Raising a lower bound with cutting planes, one fixed square at a time: 6 electrons in 5 orbitals of chlorobenzene with its C7–H12 bond stretched to 2.25 Å

Chlorobenzene (C₆H₅Cl, SMILES Clc1ccccc1, with its heavy atoms numbered from the left), with its C7–H12 bond stretched from 1.08 to 2.25 Å. Bond lengths in Å: C2–C3, C2–C7 1.39; C5–C6, C6–C7 1.38. We keep 6 electrons in 5 localized RHF/6-31G orbitals, and freeze the other 52. Filled in the mean field: 1 = p(Cl), 2 = π(C3–C2–C7), 3 = π(C5–C6–C7). Empty: 4 = π*(C3–C2–C7), 5 = π*(C5–C6–C7).

Let a_p and b_p remove an up and a down electron from orbital p, and E_pq = a_p†a_q + b_p†b_q. Then H = Σ h_pq E_pq + ½ Σ (pq|rs) (E_pq E_rs − δ_qr E_ps) is defined by these rounded integrals, with h_pq = h_qp and (pq|rs) = (qp|rs) = (rs|pq). Any others are set to zero. That can drop small repulsion integrals, apart from their mean field, which we add to h. With that and the rounding, this H is only a model of the active space. Energies are in millihartree.
h11 = −1726, h22 = −1785, h33 = −1586, h44 = −1418, h55 = −1236, h12 = −76, h13 = 13, h14 = 17, h15 = 12, h23 = −105, h24 = 133, h25 = −62, h34 = −63, h35 = 2, h45 = −9
(11|11) = 521, (11|22) = 228, (11|33) = 143, (11|44) = 235, (11|55) = 145, (22|22) = 402, (22|33) = 259, (22|44) = 406, (22|55) = 264, (33|33) = 389, (33|44) = 264, (33|55) = 403, (44|44) = 428, (44|55) = 271, (55|55) = 436
(12|12) = 3, (14|14) = 11, (23|23) = 30, (24|24) = 99, (25|25) = 31, (34|34) = 33, (35|35) = 98, (45|45) = 36
(11|12) = 11, (11|14) = 45, (11|15) = −7, (11|23) = 7, (11|24) = −47, (11|25) = 8, (11|34) = 8, (11|35) = 13, (11|45) = 8, (22|12) = 7, (22|13) = −3, (22|14) = −22, (22|15) = −2, (22|23) = 16, (22|24) = −68, (22|25) = 16, (22|34) = 16, (22|35) = 30, (22|45) = 18, (33|12) = −7, (33|13) = −3, (33|14) = −18, (33|23) = 16, (33|24) = 29, (33|25) = 15, (33|34) = 16, (33|35) = −59, (33|45) = 18, (44|12) = 7, (44|13) = −3, (44|14) = −23, (44|15) = −3, (44|23) = 17, (44|24) = −66, (44|25) = 16, (44|34) = 18, (44|35) = 33, (44|45) = 20, (55|12) = −7, (55|13) = −3, (55|14) = −18, (55|23) = 17, (55|24) = 32, (55|25) = 17, (55|34) = 16, (55|35) = −66, (55|45) = 21
(12|24) = −13, (13|23) = −5, (13|25) = −5, (13|34) = −5, (13|45) = −5, (14|35) = −3, (15|23) = −5, (15|25) = −5, (15|34) = −5, (15|45) = −5, (23|25) = 30, (23|34) = 31, (23|45) = 30, (24|35) = 4, (25|34) = 30, (25|45) = 32, (34|45) = 33

E₀ is the lowest energy of this finite-basis H for 6 electrons with total spin 0. ⟨H⟩ is linear in the moments γ_pq = ⟨E_pq⟩ and Γ(pq|rs) = ⟨E_pq E_rs⟩ − δ_qr γ_ps, the spin-free one- and two-electron reduced density matrices (RDMs). As H is real, we can take the state to be real, with γ_pq = γ_qp and Γ(pq|rs) = Γ(rs|pq) = Γ(qp|sr). Minimizing ⟨H⟩ over all values of the moments that meet a chosen set of necessary conditions is a semidefinite program, and gives a lower bound (the variational 2-RDM method, or bootstrap).

Our operators are the excitations E_pq, the triplet excitations M_pq = √6 b_p†a_q, the singlet pairs S_pq = b_q a_p + b_p a_q, the triplet pairs T_pq = √6 a_q a_p, the hole pairs S† and T†, and c_p = √2 a_p and c†. The square roots only clear fractions. Averaging a state over all directions of its spin leaves γ and Γ unchanged, so we always do so, for trial states too. Then γ and Γ determine the averages of our operators' products, through ⟨a_p†a_q⟩ = γ_pq/2, ⟨a_p†b_r†b_s a_q⟩ = [2Γ(pq|rs) + Γ(ps|rq)]/6 and ⟨a_p†a_r†a_s a_q⟩ = [Γ(pq|rs) − Γ(ps|rq)]/6, and the same with a and b exchanged.

The N-representability conditions that we impose are:
- Sum rules, two for the number of electrons and one for the total spin: Σ γ_pp = 6, Σ_r Γ(pq|rr) = 5γ_pq and Σ_r Γ(pr|rq) = −γ_pq.
- The square O†O has ⟨O†O⟩ ≥ 0 for every real combination O of the operators in a chosen basis, so that their moment matrix ⟨A†B⟩ is positive semidefinite. It has a block for each type of operator, and the constant 1 counts as type E. Complete blocks give the P (S, T), Q (S†, T†) and G (E, M) conditions.

For a cubic operator O, the three-body terms cancel in the anticommutator {O†, O} = O†O + OO†, which we take as its square. So ⟨{O†, O}⟩ ≥ 0 is one more condition on the same moments (Erdahl). Cubic operators in the basis get blocks of their own, with entries ⟨{A†, B}⟩. The blocks Ec and Ma hold the products E_pq c_r (spin 1/2) and M_pq a_r (spin 3/2), and if complete they give the T2 condition. Sc and Ta hold S_pq c_r (spin 1/2) and T_pq a_r (spin 3/2), and give T1. Not all are independent, as S_pq c_r + S_qr c_p + S_rp c_q = 0.

This H is small enough to diagonalize, so we do that first. To make a trial state, we take the main kets of the exact lowest state, and optimize and round their amplitudes. This trial state, which we don't normalize, gives an upper bound. In its kets, pq creates the singlet pair a_p†b_q† + a_q†b_p†, and pp creates a_p†b_p†.
ψ = 1000|11 22 33⟩ − 133|11 22 55⟩ − 133|11 33 44⟩ − 58|11 25 34⟩ − 23|11 24 35⟩ − 22|11 22 44⟩ − 21|11 33 55⟩ + 21|11 44 55⟩ + 16|11 22 45⟩ + 15|11 33 45⟩ − 14|11 23 44⟩ − 13|11 23 55⟩ − 11|12 33 44⟩ − 11|13 22 45⟩ − 8|22 33 44⟩ − 5|12 33 55⟩ − 5|14 22 35⟩ + 4|11 24 33⟩ + 3|12 33 45⟩ + 2|12 44 55⟩ + 2|13 22 44⟩ + 2|13 22 55⟩
Its energy is U ≈ −6461.297, and its correlation energy, counted from its first ket, is 33. The orbitals hold 2.00, 1.95, 1.95, 0.05 and 0.05 electrons. By the gap we mean U minus the lower bound, and by a gain or loss a rise or fall of the lower bound. We also use E₀ to judge our progress and decide when to stop.

We start with every linear and quadratic operator in the basis. The bound is then −6463.065.

Instead of enlarging the basis, we now add cutting planes: single conditions ⟨{O†, O}⟩ ≥ 0, in which O has up to 5 terms with fixed coefficients. The most violated cut on a few operators is the lowest eigenvector of their moment matrix at the minimizer. We also try 1 − θ times that matrix plus θ times the trial state's, which favours an O that nearly annihilates ψ. The eigenvectors are scaled and rounded to integers.

If the square averages to −v at the minimizer and to s in ψ, then moving the minimizer a fraction v/(v + s) of the way to ψ satisfies the cut. So its gain has the ceiling gap × v/(v + s). At each step we search the cubic operators for small sets that give a violated cut, and shortlist up to ten by cheap estimates that use ψ. We make their cuts for θ = 0, 0.5, 0.8 and 0.95, and discard any that the minimizer satisfies. We try the rest by solving again, and keep the best. Those that we show or work through are picked afterwards: the winner, and a random sample that favours cuts from the same set. Choices are made before rounding, and ties or very near ties are broken arbitrarily. Gains, losses and computed bounds follow from the rounded gaps, so a very small gain or loss shows as zero. Moments, matrix entries, weights and other diagnostics are each rounded from unrounded values, so they can disagree in the last digits, or show as zero when small. Numbers are computed in floating point unless they are called proved. Proved bounds are rounded outwards, and the windows between them come from the printed numbers, as do percentages. By the minimizer we mean the optimal moments, taken near their analytic centre if they aren't unique.

Steps 1 to 6, showing only what we keep:
step | gap | θ | O | ⟨{O†, O}⟩ | in ψ | ceiling | gain
1 | 1.768 | 0 | 4 E45c3 + 2 E23c3 + 2 E32c3 + E11c2 − E55c2 | −0.21 | 0.063 | 1.36 | 0.608
2 | 1.160 | 0.95 | 4 S24c5 − 4 S25c4 − 3 S55c3 + 2 S44c3 | −0.55 | 0.013 | 1.13 | 0.276
3 | 0.884 | 0.95 | 5 S55c3 + 3 S45c2 − S24c5 | −0.14 | 0.020 | 0.77 | 0.061
4 | 0.823 | 0.8 | 7 M22a4 + 5 M42a4 − 3 M32a5 − 2 M53a4 | −0.54 | 0.11 | 0.68 | 0.206
5 | 0.617 | 0.5 | 4 M43a5 − 4 M52a5 + 2 M42a4 + M51a5 − M53a4 | −0.16 | 0.014 | 0.57 | 0.134
6 | 0.483 | 0.5 | 14 S55c3 − 10 S24c5 + 6 S33c5 − 3 S44c3 − S22c5 | −0.67 | 0.29 | 0.34 | 0.033

The dual solution is a certificate: it writes ⟨H⟩ as the bound plus nonnegative terms, such as weighted squares. A term's slack is its value in ψ, so the slacks add up to the gap and show where the bound, or ψ, falls short. In a tight certificate, an operator's square can therefore have a large weight only if the operator nearly annihilates ψ. A certificate's split into squares isn't unique, so squares that we quote in different places can come from different splits.

Step 7. The gap is 0.450. We try 24 cuts, and show 7.
The minimizer has Γ(23|54) = −0.0458 (−0.0430 in ψ; coefficient 60 in ⟨H⟩, counting every term with this moment) and Γ(23|45) = −0.0093 (−0.0084 in ψ; coefficient 60 in ⟨H⟩). For A = M22a4, B = M33a4, C = M23a5 and D = M32a5,
⟨{A†, A}⟩ = 3γ22 − 3Γ(22|22) − Γ(22|44) − 2Γ(24|42) = 0.0418
⟨{A†, B}⟩ = −Γ(22|33) − 2Γ(23|32) = −0.0187, ⟨{B†, B}⟩ = 3γ33 − 3Γ(33|33) − Γ(33|44) − 2Γ(34|43) = 0.0102
⟨{A†, C}⟩ = Γ(23|45) − Γ(25|43) = −0.01825, ⟨{B†, C}⟩ = −2Γ(23|45) − Γ(25|43) = 0.0097, ⟨{C†, C}⟩ = 3γ22 − 2Γ(22|33) − 2Γ(22|55) − Γ(23|32) − Γ(25|52) + Γ(33|55) − Γ(35|53) = 0.0095
⟨{A†, D}⟩ = −2Γ(23|54) − Γ(24|53) = 0.0937, ⟨{B†, D}⟩ = Γ(23|54) − Γ(24|53) = −0.0437, ⟨{C†, D}⟩ = −3Γ(23|23) = −0.0386, ⟨{D†, D}⟩ = 3γ33 − 2Γ(22|33) + Γ(22|55) − Γ(23|32) − Γ(25|52) − 2Γ(33|55) − Γ(35|53) = 0.2085
In ψ, these entries are 0.0415; −0.01734, 0.0086; −0.0170, 0.00825, 0.00895; 0.09132, −0.03778, −0.03544, 0.2066.
θ | O | ⟨{O†, O}⟩ | in ψ | ceiling | gain
0 | 6A − 5B + 4C − 3D | −0.11 | 0.036 | 0.34 | 0.015
0.5 | 9A + 7C − 7B − 4D | −0.24 | 0.055 | 0.37 | 0.016
0.8 | 7A + 7C − 6B − 3D | −0.16 | 0.032 | 0.38 | 0.021
0 | 8 M33a5 − 5 M22a5 − 4 M23a4 + 4 M32a4 | −0.15 | 0.10 | 0.270 | 0.014
0.8 | 9 M44a5 + 4 M22a5 + 3 M23a4 | −0.067 | 0.024 | 0.33 | 0.008
0 | 8 S23c5 + 3 S22c4 + 2 S33c4 | −0.059 | 0.032 | 0.292 | 0.009
0 | 4 S23c4 − 3 S34c2 + 2 S22c5 + 2 S24c5 + 2 S33c5 | −0.062 | 0.043 | 0.266 | 0.008
We keep the square of 7 M22a4 + 7 M23a5 − 6 M33a4 − 3 M32a5. Since M23a5 puts an electron into the nearly full π(C3–C2–C7), and its adjoint puts an electron into the nearly full π(C5–C6–C7), both nearly annihilate ψ, and its square averages to only 0.0089 there.

Step 8. The gap is 0.429. We try 21 cuts, and show 7.
Slack in each block or other part of the certificate, leaving out any that rounds to zero: E 0.090, M 0.076, S 0.051, S† 0.061, T† 0.010, cuts 0.141.
Terms with most slack, taking at most one from each block: the square of M22a4 + 0.71 M42a4 − 0.43 M32a5 − 0.29 M53a4 with weight 30 has 0.07; the square of M24 + 0.99 M35 − 0.28 M12 − 0.23 M14 + … with weight 25 has 0.06.
The minimizer has Γ(23|54) = −0.0456 (−0.0430 in ψ; coefficient 60 in ⟨H⟩) and Γ(34|43) = −0.0297 (−0.0283 in ψ; coefficient 33 in ⟨H⟩). For A = M32a3, B = M42a4, C = M53a4 and D = M31a3,
⟨{A†, A}⟩ = 3γ33 − Γ(22|33) − 2Γ(23|32) − 3Γ(33|33) = 0.0120
⟨{A†, B}⟩ = −Γ(33|44) − 2Γ(34|43) = −0.0209, ⟨{B†, B}⟩ = 3γ44 − Γ(22|44) − 2Γ(24|42) − 3Γ(44|44) = 0.0421
⟨{A†, C}⟩ = Γ(23|54) + 2Γ(24|53) = −0.0489, ⟨{B†, C}⟩ = −2Γ(23|54) − Γ(24|53) = 0.0929, ⟨{C†, C}⟩ = 3γ55 + Γ(33|44) − 2Γ(33|55) − Γ(34|43) − Γ(35|53) − 2Γ(44|55) − Γ(45|54) = 0.2054
⟨{A†, D}⟩ = −Γ(12|33) − 2Γ(13|32) = 0.0053, ⟨{B†, D}⟩ = 0, ⟨{C†, D}⟩ = Γ(13|54) + 2Γ(14|53) = 0.0050, ⟨{D†, D}⟩ = 3γ33 − Γ(11|33) − 2Γ(13|31) − 3Γ(33|33) = 0.031
In ψ, these entries are 0.01509; −0.02384, 0.04236; −0.05354, 0.09132, 0.20623; 0.00374, 0, 0.00623, 0.0316.
θ | O | ⟨{O†, O}⟩ | in ψ | ceiling | gain
0 | 7A − 5B + 4C − 2D | −0.17 | 0.038 | 0.35 | 0.009
0.5 | 12A − 7B + 6C − 3D | −0.43 | 0.088 | 0.36 | 0.009
0.8 | 14A + 6C − 5B − 3D | −0.41 | 0.051 | 0.38 | 0.007
0.95 | 10A + 4C − 3B − 2D | −0.19 | 0.023 | 0.38 | 0.007
0.95 | 4 M33a4 − 3 M23a5 + M43a4 − M52a4 + M54a5 | −0.023 | 0.012 | 0.282 | 0.005
0.5 | 8 S34c5 − 5 S35c4 − 3 S55c2 | −0.13 | 0.043 | 0.32 | 0.005
0 | 15 S34c5 − 5 S55c2 + S55c1 | −0.31 | 0.079 | 0.34 | 0.008
We keep the square of 12 M32a3 − 7 M42a4 + 6 M53a4 − 3 M31a3.

Step 9. The gap is 0.420. We try 18 cuts, and show 7.
The minimizer has Γ(22|34) = −0.020 (0.000 in ψ; coefficient 32 in ⟨H⟩) and Γ(23|35) = −0.006 (0.000 in ψ; coefficient 0 in ⟨H⟩). For A = S55c3, B = S35c2, C = S24c5, D = S45c2 and F = S45c1,
⟨{A†, A}⟩ = 8 − 4γ33 − 8γ55 + 4Γ(33|55) + 4Γ(55|55) = 0.01085
⟨{A†, B}⟩ = 2γ25 + 2Γ(23|35) − 2Γ(25|55) = −0.000817, ⟨{B†, B}⟩ = 4 − 2γ22 − 2γ33 − 2γ55 + Γ(22|33) + Γ(22|55) + 2Γ(33|55) + 2Γ(35|53) = 0.00105
⟨{A†, C}⟩ = −2Γ(23|45) − 2Γ(25|43) = 0.00077, ⟨{B†, C}⟩ = γ34 − Γ(22|34) − Γ(23|42) − Γ(34|55) − Γ(35|54) = 0.0009, ⟨{C†, C}⟩ = 4 − 2γ22 − 2γ44 − 2γ55 + 2Γ(22|44) + Γ(22|55) + 2Γ(24|42) + Γ(44|55) = 0.00187
⟨{A†, D}⟩ = 2Γ(23|45) = −0.017847, ⟨{B†, D}⟩ = −2γ34 + Γ(22|34) + 2Γ(34|55) + 2Γ(35|54) = −0.00119, ⟨{C†, D}⟩ = −2 + γ22 + γ44 + γ55 − Γ(22|44) − Γ(24|42) + Γ(25|52) − Γ(44|55) − Γ(45|54) = −0.00011, ⟨{D†, D}⟩ = 4 − 2γ22 − 2γ44 − 2γ55 + Γ(22|44) + Γ(22|55) + 2Γ(44|55) + 2Γ(45|54) = 0.03127
⟨{A†, F}⟩ = 2Γ(13|45) = 0.00503, ⟨{B†, F}⟩ = Γ(12|43) = −0.00063, ⟨{C†, F}⟩ = γ12 − Γ(12|44) − Γ(14|42) + Γ(15|52) = −0.00257, ⟨{D†, F}⟩ = −2γ12 + Γ(12|44) + Γ(12|55) = −0.00047, ⟨{F†, F}⟩ = 4 − 2γ11 − 2γ44 − 2γ55 + Γ(11|44) + Γ(11|55) + 2Γ(44|55) + 2Γ(45|54) = 0.0344
In ψ, these entries are 0.0102755; 0, 0.00139; −0.0003316, 0.000213, 0.001984; −0.016831, −0.000107, 0.0011834, 0.029958; 0.003533, 0, −0.00294, 0.00016, 0.0316.
θ | O | ⟨{O†, O}⟩ | in ψ | ceiling | gain
0 | 5A + 4B − 3C + 3D − F | −0.077 | 0.020 | 0.33 | 0.005
0.5 | 5A − 3C + 3B + 3D − F | −0.064 | 0.013 | 0.35 | 0.006
0.8 | 7A + 4D − 3C + 2B − F | −0.074 | 0.0082 | 0.38 | 0.008
0.95 | 7A + 4D − 3C + B − F | −0.052 | 0.0061 | 0.38 | 0.007
0 | 4 M33a4 + 3 M43a4 − 3 M52a4 − 2 M23a5 + 2 M54a5 | −0.059 | 0.027 | 0.288 | 0.005
0 | 11 S35c2 − 9 S22c4 − 3 S14c2 + 2 S33c4 | −0.11 | 0.077 | 0.247 | 0.007
0.5 | 13 S35c2 − 9 S22c4 + 4 S35c4 − 3 S14c2 + 2 S33c4 | −0.21 | 0.10 | 0.285 | 0.012
We keep the square of 13 S35c2 − 9 S22c4 + 4 S35c4 − 3 S14c2 + 2 S33c4. Since S14c2 takes an electron from the nearly empty π*(C3–C2–C7), and its adjoint puts an electron into the nearly full p(Cl), both nearly annihilate ψ, and its square averages to only 0.014 there.

Step 10. The gap is 0.408. We try 19 cuts, and show 7.
The minimizer has Γ(22|34) = −0.021 (0.000 in ψ; coefficient 32 in ⟨H⟩) and Γ(23|35) = −0.006 (0.000 in ψ; coefficient 0 in ⟨H⟩). For A = S23c5, B = S55c3, C = S45c2 and D = S33c4,
⟨{A†, A}⟩ = 4 − 2γ22 − 2γ33 − 2γ55 + 2Γ(22|33) + Γ(22|55) + 2Γ(23|32) + Γ(33|55) = 0.02984
⟨{A†, B}⟩ = 2γ25 − 2Γ(23|35) − 2Γ(25|33) − 2Γ(25|55) = 0.00292, ⟨{B†, B}⟩ = 8 − 4γ33 − 8γ55 + 4Γ(33|55) + 4Γ(55|55) = 0.01159
⟨{A†, C}⟩ = γ34 − Γ(22|34) − Γ(23|42) − Γ(34|55) − Γ(35|54) = 0.00094, ⟨{B†, C}⟩ = 2Γ(23|45) = −0.01818, ⟨{C†, C}⟩ = 4 − 2γ22 − 2γ44 − 2γ55 + Γ(22|44) + Γ(22|55) + 2Γ(44|55) + 2Γ(45|54) = 0.0314
⟨{A†, D}⟩ = 2Γ(23|54) = −0.0903, ⟨{B†, D}⟩ = −4Γ(35|45) = −0.00573, ⟨{C†, D}⟩ = −2Γ(23|53) = 0.00045, ⟨{D†, D}⟩ = 8 − 8γ33 − 4γ44 + 4Γ(33|33) + 4Γ(33|44) = 0.2775
In ψ, these entries are 0.02828; 0, 0.01028; 0.00021, −0.01683, 0.02996; −0.08607, −0.0004, 0.00024, 0.276.
θ | O | ⟨{O†, O}⟩ | in ψ | ceiling | gain
0 | 10A − 8B − 5C + 3D | −0.16 | 0.20 | 0.181 | 0.001
0.5 | 10A − 10B − 6C + 3D | −0.20 | 0.22 | 0.194 | 0.001
0.8 | 12B − 7A + 7C − 2D | −0.12 | 0.19 | 0.158 | 0.000
0.5 | 7 M43a4 − 7 M52a4 − 5 M22a4 + 5 M33a4 + 3 M32a5 | −0.15 | 0.16 | 0.197 | 0.001
0 | 7 M53a5 + 6 M33a5 − 6 M44a5 − 4 M23a4 − 3 M42a5 | −0.10 | 0.19 | 0.141 | 0.002
0.8 | 2 M23a5 − 2 M33a4 − M43a4 + M52a4 | −0.0044 | 0.0059 | 0.174 | 0.001
0.5 | 3 M33a4 − 2 M23a5 + 2 M43a4 − 2 M52a4 + M54a5 | −0.021 | 0.012 | 0.260 | 0.003
We keep the square of 3 M33a4 − 2 M23a5 + 2 M43a4 − 2 M52a4 + M54a5.

Step 11. The gap is 0.405. We try 17 cuts, and show 7.
The minimizer has Γ(23|52) = −0.0019 (0.0006 in ψ; coefficient 60 in ⟨H⟩) and γ35 = 0.0025 (0.0001 in ψ; coefficient 4 in ⟨H⟩). For A = S25c4, B = S23c4, C = S22c5, D = S34c2 and F = S44c3,
⟨{A†, A}⟩ = 4 − 2γ22 − 2γ44 − 2γ55 + Γ(22|44) + 2Γ(22|55) + 2Γ(25|52) + Γ(44|55) = 0.03228
⟨{A†, B}⟩ = −2γ35 + 2Γ(22|35) + 2Γ(23|52) + Γ(35|44) = 0.00067, ⟨{B†, B}⟩ = 4 − 2γ22 − 2γ33 − 2γ44 + 2Γ(22|33) + Γ(22|44) + 2Γ(23|32) + Γ(33|44) = 0.03047
⟨{A†, C}⟩ = 2γ24 − 2Γ(22|24) + 2Γ(25|54) = −0.00294, ⟨{B†, C}⟩ = 2Γ(23|54) = −0.09064, ⟨{C†, C}⟩ = 8 − 8γ22 − 4γ55 + 4Γ(22|22) + 4Γ(22|55) = 0.2771
⟨{A†, D}⟩ = γ35 − Γ(22|35) − Γ(23|52) − Γ(34|45) − Γ(35|44) = 0.00095, ⟨{B†, D}⟩ = −2 + γ22 + γ33 + γ44 − Γ(22|33) − Γ(23|32) + Γ(24|42) − Γ(33|44) − Γ(34|43) = −0.0308, ⟨{C†, D}⟩ = −2Γ(23|54) − 2Γ(24|53) = 0.0942, ⟨{D†, D}⟩ = 4 − 2γ22 − 2γ33 − 2γ44 + Γ(22|33) + Γ(22|44) + 2Γ(33|44) + 2Γ(34|43) = 0.0331
⟨{A†, F}⟩ = −2Γ(23|54) − 2Γ(24|53) = 0.09422, ⟨{B†, F}⟩ = 2γ24 − 2Γ(23|34) − 2Γ(24|33) − 2Γ(24|44) = 0.00233, ⟨{C†, F}⟩ = 0, ⟨{D†, F}⟩ = 2γ24 + 2Γ(23|34) − 2Γ(24|44) = 0.0028, ⟨{F†, F}⟩ = 8 − 4γ33 − 8γ44 + 4Γ(33|44) + 4Γ(44|44) = 0.27687
In ψ, these entries are 0.03431; 0.00133, 0.0289; −0.00203, −0.0861, 0.2748; 0, −0.03094, 0.0966, 0.0354; 0.09658, 0.0020, 0, 0.0020, 0.2749.
θ | O | ⟨{O†, O}⟩ | in ψ | ceiling | gain
0 | 3A + 2B + C − D − F | −0.013 | 0.016 | 0.182 | 0.002
0.5 | 20A − 7F + 6B − 6D + 4C | −0.33 | 0.32 | 0.206 | 0.002
0.8 | 23A − 8F + 3B − 3D + 2C | −0.15 | 0.24 | 0.156 | 0.001
0.95 | 17 M44a5 + 5 M23a4 + 4 M32a4 + 2 M43a4 − M52a4 | −0.047 | 0.10 | 0.129 | 0.001
0 | 7 M53a5 + 6 M33a5 − 6 M44a5 − 4 M23a4 − 3 M42a5 | −0.11 | 0.19 | 0.149 | 0.003
0.8 | 16 M33a5 − 7 M23a4 + 7 M53a5 − 3 M42a5 | −0.079 | 0.49 | 0.056 | 0.001
0.5 | 12 S25c3 − 9 S34c5 − 5 S33c4 + 3 S55c2 − 2 S23c5 | −0.083 | 0.15 | 0.144 | 0.002
We keep the square of 7 M53a5 + 6 M33a5 − 6 M44a5 − 4 M23a4 − 3 M42a5.

Step 12. The gap is 0.402. We try 16 cuts, and show 6.
The minimizer has Γ(22|24) = 0.0093 (0.0076 in ψ; coefficient −136 in ⟨H⟩) and Γ(23|54) = −0.0454 (−0.0430 in ψ; coefficient 60 in ⟨H⟩). For A = M22a4, B = M42a4, C = M52a5, D = M32a5 and F = M53a4,
⟨{A†, A}⟩ = 3γ22 − 3Γ(22|22) − Γ(22|44) − 2Γ(24|42) = 0.04130
⟨{A†, B}⟩ = 3γ24 − 3Γ(22|24) − 3Γ(24|44) = −0.00033, ⟨{B†, B}⟩ = 3γ44 − Γ(22|44) − 2Γ(24|42) − 3Γ(44|44) = 0.04186
⟨{A†, C}⟩ = −Γ(24|55) − 2Γ(25|54) = 0.00005, ⟨{B†, C}⟩ = −Γ(44|55) − 2Γ(45|54) = −0.02067, ⟨{C†, C}⟩ = 3γ55 − Γ(22|55) − 2Γ(25|52) − 3Γ(55|55) = 0.01145
⟨{A†, D}⟩ = −2Γ(23|54) − Γ(24|53) = 0.09229, ⟨{B†, D}⟩ = −2Γ(34|45) − Γ(35|44) = 0.00177, ⟨{C†, D}⟩ = 3γ35 − 2Γ(22|35) − Γ(23|52) − 3Γ(35|55) = 0.00086, ⟨{D†, D}⟩ = 3γ33 − 2Γ(22|33) + Γ(22|55) − Γ(23|32) − Γ(25|52) − 2Γ(33|55) − Γ(35|53) = 0.2082
⟨{A†, F}⟩ = −Γ(22|35) − 2Γ(23|52) = −0.00080, ⟨{B†, F}⟩ = −2Γ(23|54) − Γ(24|53) = 0.09229, ⟨{C†, F}⟩ = Γ(23|54) − Γ(24|53) = −0.04381, ⟨{D†, F}⟩ = 0, ⟨{F†, F}⟩ = 3γ55 + Γ(33|44) − 2Γ(33|55) − Γ(34|43) − Γ(35|53) − 2Γ(44|55) − Γ(45|54) = 0.2079
In ψ, these entries are 0.04151; 0, 0.04236; 0, −0.01886, 0.00994; 0.09132, 0.00133, −0.00053, 0.2066; −0.00133, 0.09132, −0.03778, 0, 0.2062.
θ | O | ⟨{O†, O}⟩ | in ψ | ceiling | gain
0 | 13A + 13B + 8C − 6D − 4F | −0.26 | 0.28 | 0.194 | 0.006
0.5 | 13B + 9A + 9C − 4D − 4F | −0.18 | 0.16 | 0.213 | 0.004
0.8 | 20B + 15C + 6A − 6F − 3D | −0.13 | 0.22 | 0.149 | 0.001
0.5 | 11 M33a5 + 10 M22a3 + 8 M53a5 − 6 M42a5 − 5 M23a4 | −0.23 | 0.32 | 0.168 | 0.003
0 | 3 S23c4 + 3 S25c4 + S22c5 − S44c3 | −0.019 | 0.022 | 0.186 | 0.003
0.95 | 34 S34c5 − 12 S55c2 + 2 S23c5 + 2 S55c1 + S33c4 | −0.084 | 0.32 | 0.084 | 0.000
We keep the square of 13 M22a4 + 13 M42a4 + 8 M52a5 − 6 M32a5 − 4 M53a4.

Step 13. The gap is 0.396. We try 10 cuts, and show 4.
The minimizer has Γ(23|45) = −0.0088 (−0.0084 in ψ; coefficient 60 in ⟨H⟩). For A = M23a5, B = M33a4 and C = M13a5,
⟨{A†, A}⟩ = 3γ22 − 2Γ(22|33) − 2Γ(22|55) − Γ(23|32) − Γ(25|52) + Γ(33|55) − Γ(35|53) = 0.00911
⟨{A†, B}⟩ = −2Γ(23|45) − Γ(25|43) = 0.00919, ⟨{B†, B}⟩ = 3γ33 − 3Γ(33|33) − Γ(33|44) − 2Γ(34|43) = 0.00990
⟨{A†, C}⟩ = 3γ12 − 2Γ(12|33) − 2Γ(12|55) − Γ(13|32) − Γ(15|52) = 0.0031, ⟨{B†, C}⟩ = −2Γ(13|45) − Γ(15|43) = −0.0023, ⟨{C†, C}⟩ = 3γ11 − 2Γ(11|33) − 2Γ(11|55) − Γ(13|31) − Γ(15|51) + Γ(33|55) − Γ(35|53) = 0.024
In ψ, these entries are 0.00895; 0.00825, 0.00859; 0.00295, −0.00184, 0.0248.
θ | O | ⟨{O†, O}⟩ | in ψ | ceiling | gain
0 | 5A − 5B − C | −0.014 | 0.0029 | 0.33 | 0.004
0.8 | 5 M23a5 − 5 M33a4 − M13a5 − M43a5 + M52a5 | −0.023 | 0.0041 | 0.34 | 0.007
0 | 6 M22a4 − 4 M22a5 + 4 M32a4 − 3 M32a5 − 2 M33a4 | −0.021 | 0.064 | 0.098 | 0.001
0.5 | 6 M44a5 + 3 M32a4 + 2 M23a4 + 2 M43a4 − 2 M52a4 | −0.013 | 0.027 | 0.129 | 0.001
We keep the square of 5 M23a5 − 5 M33a4 − M13a5 − M43a5 + M52a5.

Step 14. The gap is 0.389. We try 13 cuts, and show 4.
The minimizer has Γ(23|54) = −0.0449 (−0.0430 in ψ; coefficient 60 in ⟨H⟩). For A = M22a4, B = M32a5 and C = M13a5,
⟨{A†, A}⟩ = 3γ22 − 3Γ(22|22) − Γ(22|44) − 2Γ(24|42) = 0.04001
⟨{A†, B}⟩ = −2Γ(23|54) − Γ(24|53) = 0.09159, ⟨{B†, B}⟩ = 3γ33 − 2Γ(22|33) + Γ(22|55) − Γ(23|32) − Γ(25|52) − 2Γ(33|55) − Γ(35|53) = 0.2095
⟨{A†, C}⟩ = 0, ⟨{B†, C}⟩ = −3Γ(13|23) = 0.0067, ⟨{C†, C}⟩ = 3γ11 − 2Γ(11|33) − 2Γ(11|55) − Γ(13|31) − Γ(15|51) + Γ(33|55) − Γ(35|53) = 0.024
In ψ, these entries are 0.04151; 0.091325, 0.20658; 0, 0.00573, 0.025.
θ | O | ⟨{O†, O}⟩ | in ψ | ceiling | gain
0 | 9A − 4B + C | −0.031 | 0.071 | 0.118 | 0.006
0 | 9 M22a4 − 6 M32a5 + 5 M54a5 − 4 M23a5 + 2 M13a5 | −0.094 | 0.13 | 0.163 | 0.009
0 | 8 M22a4 − 4 M32a5 − 2 M33a4 + M13a5 | −0.036 | 0.088 | 0.113 | 0.005
0 | 13 S25c3 − 9 S23c5 − 8 S33c4 + 4 S14c2 + 4 S22c4 | −0.19 | 0.42 | 0.121 | 0.004
We keep the square of 9 M22a4 − 6 M32a5 + 5 M54a5 − 4 M23a5 + 2 M13a5.

Step 15. The gap is 0.380. We try 16 cuts, and show 7.
The minimizer has Γ(55|55) = 0.0374 (0.0362 in ψ) and Γ(44|55) = 0.0139 (0.0128 in ψ). For A = M43a5, B = M52a5 and C = M51a5,
⟨{A†, A}⟩ = 3γ44 − 2Γ(33|44) + Γ(33|55) − Γ(34|43) − Γ(35|53) − 2Γ(44|55) − Γ(45|54) = 0.00814
⟨{A†, B}⟩ = −2Γ(23|45) − Γ(25|43) = 0.0093095, ⟨{B†, B}⟩ = 3γ55 − Γ(22|55) − 2Γ(25|52) − 3Γ(55|55) = 0.011455
⟨{A†, C}⟩ = −2Γ(13|45) − Γ(15|43) = −0.00225, ⟨{B†, C}⟩ = −Γ(12|55) − 2Γ(15|52) = 0.00344, ⟨{C†, C}⟩ = 3γ55 − Γ(11|55) − 2Γ(15|51) − 3Γ(55|55) = 0.0316
In ψ, these entries are 0.00771; 0.00825, 0.00994; −0.00184, 0.00386, 0.0325.
θ | O | ⟨{O†, O}⟩ | in ψ | ceiling | gain
0 | 6A − 5B + C | −0.0090 | 0.0029 | 0.287 | 0.001
0.5 | 13A − 11B + 2C | −0.043 | 0.011 | 0.30 | 0.002
0.8 | 18A − 16B + 3C | −0.081 | 0.014 | 0.32 | 0.002
0.5 | 7 M22a4 + 7 M32a4 − 6 M22a5 − 3 M32a5 | −0.035 | 0.071 | 0.125 | 0.001
0 | 9 M22a4 + 8 M52a4 − 7 M43a4 − 6 M33a4 − 5 M32a5 | −0.10 | 0.28 | 0.100 | 0.001
0 | 11 M43a5 − 10 M52a5 + 9 M22a4 − 4 M32a5 + 2 M51a5 | −0.14 | 0.10 | 0.222 | 0.004
0 | 13 S23c4 + 7 S33c5 − 6 S44c2 − 4 S45c3 + 3 S22c5 | −0.044 | 0.20 | 0.069 | 0.000
We keep the square of 11 M43a5 − 10 M52a5 + 9 M22a4 − 4 M32a5 + 2 M51a5.

With 15 cuts, the bound is −6461.673 and the gap is 0.376. We stop here to keep the program small. These are the cuts' weights in the final certificate, and what each is now worth:
step | gain when added | weight now | loss if removed now
1 | 0.608 | 0 | 0.000
2 | 0.276 | 0 | 0.000
3 | 0.061 | 0 | 0.000
4 | 0.206 | 0.038 | 0.000
5 | 0.134 | 0.68 | 0.010
6 | 0.033 | 0.083 | 0.031
7 | 0.021 | 0.18 | 0.010
8 | 0.009 | 0 | 0.000
9 | 0.012 | 0 | 0.000
10 | 0.003 | 0.29 | 0.002
11 | 0.003 | 0.10 | 0.009
12 | 0.006 | 0.076 | 0.010
13 | 0.007 | 1.0 | 0.017
14 | 0.009 | 0.14 | 0.009
15 | 0.004 | 0.054 | 0.004
Putting the cuts' terms into the basis instead (37 more operators), so that the solver can choose the coefficients, leaves a gap of 0.322.

For comparison, we can always take the most violated cut that we find, with θ = 0. To offset the factors √6, we divide the violations in blocks Ma and Ta by 1.5 before comparing them. That gives these cuts and gaps: 3 S33c5 + 2 S23c4 − S24c3 → 1.233; 2 S23c4 − 2 S34c2 + S22c5 → 0.893; 4 S34c5 − 3 S25c3 − 2 S45c3 − 2 S55c2 + S33c4 → 0.699; 5 S55c3 − 3 S24c5 − S44c3 → 0.628; 3 S23c5 − 3 S25c3 + 2 S33c4 → 0.588; 3 S23c4 + 3 S25c4 + S22c5 − S44c3 → 0.554; 3 S22c4 − 3 S35c2 + 2 S23c5 − S12c4 → 0.483; 3 S23c4 − 3 S44c2 + 2 S35c4 − 2 S45c3 + S22c5 → 0.476; 15 S34c2 + 10 S45c2 − 5 S22c5 + 3 S44c3 − 2 S15c2 → 0.464; 11 S25c4 + 6 S22c4 + 4 S23c5 − 4 S44c3 − 2 S12c4 → 0.458. After as many cuts, the search above had 0.405.

Completing every cubic block would leave a gap of 0.034.

The sum-of-squares certificate for the conditions that we chose, rounded to rational numbers and verified in exact arithmetic, proves E₀ ≥ −6461.673.

With the trial state, we have proved −6461.673 ≤ E₀ ≤ −6461.297, a window of 0.376, or 1.1% of ψ's correlation energy. Our earlier diagonalization gave E₀ ≈ −6461.331, so the lower bound is off by 0.342 and the upper by 0.034.